Is there a gap in a qubit chain with the moves 0011 ↔ 1011, 0101 ↔ 0110 and 1010 ↔ 1110?

Each site of an infinite chain has the states |0⟩, |1⟩, and H = Σhᵢ, where hᵢ acts on 4 consecutive sites as P₁ + P₂ + P₃ + P₄, with orthogonal projectors on
P₁: |0011⟩ − 2|1011⟩
P₂: |0101⟩ − 2|0110⟩
P₃: 2|1010⟩ − 3|1110⟩
P₄: the span of |1000⟩, |1001⟩, |1111⟩
Bound Δ, the infimum of the positive spectrum over all finite defects and domain walls between zero-energy states.

All bounds are rounded outwards (lower ones down, upper ones up). The percentage width comes from the printed bounds, as does the percentage after “at least”, which is rounded down.

Up to period 3, the repeating pattern on which no term acts is 0.

Upper bounds. H maps a finite defect in such patterns only to other shapes and positions of it, and any positive level among these is at least Δ. A search of hundreds of defects for low levels gave this example:
- …000 1 000… cannot move. On it H = 1.

On 5 sites, h₁+h₂ splits the strings on which it acts into connected classes. Those with the lowest nonzero levels are:
00011 01011 01101: [[1,−2,0], [−2,5,−2], [0,−2,4]]/5, eigenvalues 0, 3/5, 7/5
00101 00110 10101 10110 11101: [[13,−26,0,0,0], [−26,65,0,−26,0], [0,0,33,−26,−30], [0,−26,−26,104,0], [0,0,−30,0,45]]/65, characteristic polynomial x(1625x⁴ − 6500x³ + 8350x² − 3700x + 241), eigenvalues 0, 0.0781, 0.892, 1.11, 1.92
01010 01100 01110: [[33,−26,−30], [−26,52,0], [−30,0,45]]/65, characteristic polynomial x(65x² − 130x + 61), eigenvalues 0, (65 − 2√65)/65, (65 + 2√65)/65
10011 11011: [[6,−2], [−2,4]]/5, characteristic polynomial 5x² − 10x + 4, eigenvalues (5 − √5)/5, (5 + √5)/5
11010 11110: [[4,−6], [−6,22]]/13, characteristic polynomial 13x² − 26x + 4, eigenvalues (13 − 3√13)/13, (13 + 3√13)/13

On 7 sites, h₁+h₂+h₃+h₄ has these lowest classes:
the 24 strings connected to 0000011: eigenvalues 0.00396, 0.0191, 0.299, 0.502, …
the 21 strings connected to 0000101: eigenvalues 0.0113, 0.136, 0.337, 0.705, …
the 18 strings connected to 0000111: eigenvalues 0.0182, 0.593, 0.673, 0.842, …
0001000 (and 16 more with this spectrum): 1
0001111 0100111 0101111 0110111: [[6,0,−2,0], [0,6,0,−2], [−2,0,10,−2], [0,−2,−2,8]]/5, characteristic polynomial 125x⁴ − 750x³ + 1600x² − 1440x + 464, eigenvalues 0.869, 1.06, 1.68, 2.38
0010100 0011000 0011100 1010100 1011000 1011100 1110100 1111100: [[33,−26,−30,0,0,0,0,0], [−26,130,0,0,−26,0,0,0], [−30,0,58,0,0,−26,0,0], [0,0,0,53,−26,−30,−30,0], [0,−26,0,−26,169,0,0,0], [0,0,−26,−30,0,97,0,0], [0,0,0,−30,0,0,65,−30], [0,0,0,0,0,0,−30,175]]/65, eigenvalues 0.0775, 0.274, 0.935, 1.19, …
1001010 1001100 1001110 1101010 1101100 1101110 1111010 1111110: [[98,−26,−30,0,0,0,0,0], [−26,130,0,0,−26,0,0,0], [−30,0,123,0,0,−26,0,0], [0,0,0,53,−26,−30,−30,0], [0,−26,0,−26,104,0,0,0], [0,0,−26,−30,0,97,0,0], [0,0,0,−30,0,0,130,−30], [0,0,0,0,0,0,−30,240]]/65, eigenvalues 0.335, 1.03, 1.31, 1.68, …

A short certificate, checked exactly, is M = 0.55{h₁,h₂} + 0.37{h₂,h₃} + 0.07{h₃,h₄} + 0.01{h₄,h₅} + 0.8{h₁,h₃} + 0.2{h₂,h₄} + 0.8{h₁,h₄} + 0.2{h₂,h₅} + {h₁,h₅} + ΣᵢΣ_P aᵢ(P) Pᵢ ≥ 0, where h = ΣP:
projector | a₁, a₂, a₃, a₄, a₅ | 1 − Σa
P₁ | 0, 0.3, 0.35, 0.03, 0.01 | 0.31
P₂ | −0.1, 0.4, 0.33, 0.02, 0.04 | 0.31
P₃ | −0.35, −0.07, 0.4, 0.4, 0.31 | 0.31
P₄ | 0.11, 0.12, 0.14, 0.08, 0.24 | 0.31
The anticommutators have total weight 1 at each distance up to 4, as in H², and farther terms commute and have products ≥ 0. So the translates of M add up to at most H² − 0.31H, and Δ ≥ 0.31.

Lower bounds. Let εₘ be the least nonzero level of m consecutive terms with open ends. Terms more than 3 apart commute, so their products are ≥ 0, and ‖h‖ ≤ 1. Squaring the block and adding its translates, as Knabe did, then gives Δ ≥ (mεₘ − 3²)/(m − 3), which no length below makes positive. More flexibly, a semidefinite program makes Σᵢⱼhᵢhⱼ/(m − |i − j|) − γΣhᵢ/m + Y⊗1 − 1⊗Y ≥ 0 on the block, where Y acts on the excited states of m − 1 terms, within each class of strings that they connect. Over all translates Y cancels and only distant products are missing, so H² ≥ γH and Δ ≥ γ.
m | largest matrix | εₘ ≥ | in the class of | unknowns in Y | γ | seconds
4 | 24 | 0.00396 | 0000011 | 168 | 0.456 | 0.2
5 | 105 | 0.00400 | 00000011 | 838 | 0.789 | 0.6
6 | 243 | 0.00400 | 000000011 | 7590 | 0.999999 | 48

What mattered at m = 5. Each version of that inequality is limited by a worst block state (uncertified), whose products at distance 0, 1, … add up to about the best γ, in units of its energy. With Y = 0 it has 2, 30, 24, 24, 20% of its energy on successive terms, whereas Y forces equal shares.
version | % of its energy in the leading parts of h | products by distance | γ
Y = 0 | P₂: 38, P₃: 24, P₁: 21, P₄: 17 | 1.000, −0.239, −1.126, −0.236, 0.028 | none
no products beyond distance 3 | P₄: 34, P₁: 33, P₂: 17, P₃: 16 | 1.000, −0.093, −0.578, 0.190 | 0.518
full | P₄: 51, P₁: 23, P₂: 13, P₃: 13 | 1.000, −0.055, −0.443, 0.142, 0.146 | 0.789

So 0.999999 ≤ Δ ≤ 1, a width of under 0.001% of the upper bound. The level ε₆ ≤ 0.00401, with ≈0, 1, 2, 44, 46, 7% of its energy on successive terms, lies at least 99% below Δ: the ends put it inside the bulk gap.